Ground-space overlaps and the gap of a 5-state chain with a matrix-product ground state

On an infinite chain with the states |0⟩, |1⟩, |2⟩, |3⟩, |4⟩, Ω has amplitudes ⋯A(s₁)A(s₂)⋯, where
A(0) = [[0,0,2], [−2,0,0], [0,−1,0]]
A(1) = [[2,0,0], [0,−2,0], [0,0,0]]
A(2) = [[0,0,0], [0,1,0], [0,0,−1]]
A(3) = [[0,0,0], [0,0,2], [−1,0,0]]
A(4) = [[0,0,0], [1,0,0], [0,1,0]]
In H = Σhᵢ, each h projects 2 adjacent sites on the kernel of their density matrix in Ω. Bound the bulk gap Δ.

All bounds are rounded outwards (lower ones down, upper ones up). Percentages come from the printed bounds.

The entries of A(s₁)A(s₂) give the 2-site states that occur in Ω:
(1,1): −2|03⟩ + 4|11⟩
(1,2): −2|00⟩ + 2|04⟩
(1,3): −2|02⟩ + 4|10⟩
(2,1): −4|01⟩ + 4|10⟩ − 2|14⟩ − 2|20⟩ + |24⟩ − 2|33⟩ + 2|41⟩
(2,2): 4|11⟩ − 2|12⟩ − 2|21⟩ + |22⟩ − 2|30⟩ + 2|34⟩
(2,3): −4|00⟩ − 4|13⟩ + 2|23⟩ − 2|32⟩ + 2|40⟩
(3,1): 2|00⟩ − |04⟩ + |23⟩ − 2|31⟩ − 2|40⟩ + |44⟩
(3,2): 2|01⟩ − |02⟩ + |20⟩ − |24⟩ − 2|41⟩ + |42⟩
(3,3): −2|03⟩ + |22⟩ − 2|30⟩ + 2|43⟩
They span 9 of 25 dimensions. Products of length 2 span all 3×3 matrices and 3 sites have exactly 9 zero-energy states. So on any longer stretch those differ only by their end indices, and Ω is the infinite chain's only one.

Lower bounds. Let εₘ be the least nonzero level of m consecutive terms with open ends. Terms more than 1 apart commute, so their products are ≥ 0, and ‖h‖ ≤ 1. Squaring the block and adding its translates, as Knabe did, then gives Δ ≥ (mεₘ − 1)/(m − 1), which no length below makes positive. A semidefinite program also looks for a γ for which H² − γH splits into positive m-term pieces and positive distant products, so Δ ≥ γ.
m | largest matrix | εₘ ≥ | unknowns in the program | γ | seconds
2 | 42 | 0.0770 | 51 | fails (≈ −0.62) | 0.04
3 | 209 | 0.0636 | 2301 | fails (≈ −0.024) | 5

The transfer map E(X) = ΣA(s)XA(s)ᵀ is [[4,0,4], [5,5,4], [1,2,1]] on X₁₁,X₂₂,X₃₃ and [[−4,0,−4], [3,−1,−2], [0,−2,0]] on X₁₂,X₂₃,X₃₁ (likewise transposed). From (x − 1)²(x − 8)(x³ + 5x² − 40)² = 0 its top eigenvalue is λ = 8, with left eigenvector L = diag(13, 8, 12) and right R = diag(1, 3, 1). The next in modulus is 4.14e^(±0.85πi), so the correlation length is 1.52.

Inner products of n-site ground states are entries of Eⁿ, here block by block:
E²: [[20,8,20], [49,33,44], [15,12,13]]; [[16,8,16], [−15,5,−10], [−6,2,4]]
E³: [[140,80,132], [405,253,372], [133,86,121]]; [[−40,−40,−80], [75,15,50], [30,−10,20]]
They fix δ = ‖G_XY G_YZ − G_XYZ‖, where G projects on the zero-energy states of adjacent stretches X, Y, Z. Following Fannes, Nachtergaele and Werner, cover the chain by blocks XY of m terms, s = |X| = |Z| sites apart. Each is at least εₘ(1 − G), and those projectors add up to an operator with gap at least 1 − 2δ. Averaging over the s placements gives Δ ≥ (s/m)εₘ(1 − 2δ):
2+1+2 sites: δ ≤ 0.828, no bound
2+2+2 sites: δ ≤ 0.529, no bound
Longer blocks need no diagonalization, as H_XYZ ≥ (H_XY + H_YZ)/2 has at least (1 − δ)/2 times the gap of its parts. On 2+2+2 sites δ ≤ 0.529, so ε₅ ≥ 0.0149. Then 3+3+3 sites have δ ≤ 0.276, so Δ ≥ (3/5)·0.0149·0.448 ≥ 0.00400.
Nachtergaele's martingale method instead sorts an excitation by the leftmost site Z at which it leaves the ground space. If YZ has n sites and m terms, X is infinite and δ√n < 1, then Δ ≥ εₘ(1 − δ√n)²/m:
∞+2+1 sites: δ ≤ 0.515, δ√3 ≤ 0.893, Δ ≥ 0.0770·0.107²/2 ≥ 0.000440
∞+3+1 sites: δ ≤ 0.323, δ√4 ≤ 0.646, Δ ≥ 0.0636·0.354²/3 ≥ 0.00265

One site has density matrix [[30,0,0,0,−13], [0,37,−12,0,0], [0,−12,9,0,0], [0,0,0,11,0], [−13,0,0,0,11]]/98. A single mode Σₓe^(ikx)(Oₓ − ⟨O⟩)Ω is orthogonal to Ω, so Δ is at most its energy f/S, where f and S are the Fourier sums over all x of ⟨O₀†HOₓ⟩ and of the connected Cₓ = ⟨O₀†Oₓ⟩. Cₓ and S come from unrounded values. The 9 best distinct bounds from the |s⟩⟨t|, with k the best multiple of π/2 or π/3 for each O:
O | ⟨O⟩ | C₀, C₁, C₂ | f | k | S | Δ ≤
|0⟩⟨0| | 15/49 | 510/2401, 0.0122, −0.00203 | 0.195 − 0.0282 cos k | 0 | 0.231 | 0.723
|0⟩⟨1| | 0 | 37/98, −2/49, −1/224 | 0.2590 + 0.009949 cos k | 2π/3 | 0.4345 | 0.585
|0⟩⟨2| | 0 | 9/98, −9/784, −11/6272 | 0.06001 + 0.005419 cos k | 2π/3 | 0.1137 | 0.504
|0⟩⟨3| | 0 | 11/98, 3/196, −1/392 | 0.0655 + 0.0211 cos k | 2π/3 | 0.115 | 0.478
|1⟩⟨0| | 0 | 15/49, −2/49, −1/224 | 0.204 + 0.0372 cos k | π | 478/1421 | 0.496
|1⟩⟨1| | 37/98 | 0.235, 111/2401, −0.00734 | 0.169 − 0.00953 cos k | 0 | 0.306 | 0.522
|1⟩⟨2| | −6/49 | 369/4802, 75/4802, 0.00414 | 0.06162 − 0.006601 cos k | 0 | 0.1183 | 0.466
|1⟩⟨3| | 0 | 11/98, 0, −1/196 | 0.07915 + 0.009002 cos k | π | 335/2842 | 0.596
|1⟩⟨4| | 0 | 11/98, −1/98, 1/196 | 0.0854 + 0.0103 cos k | π | 375/2842 | 0.570
Optimizing a plane wave of one tensor that replaces the A's on 1, 2, 3 sites (36, 180, 900 parameters, 7 s) gives Δ ≤ 0.0734, 0.0596, 0.0576 at k = 43π/48.

So 0.00400 ≤ Δ ≤ 0.0576, a width of 93% of the upper bound. Overlapping blocks reach 6.9% of the upper bound, and the martingale method 4.6%.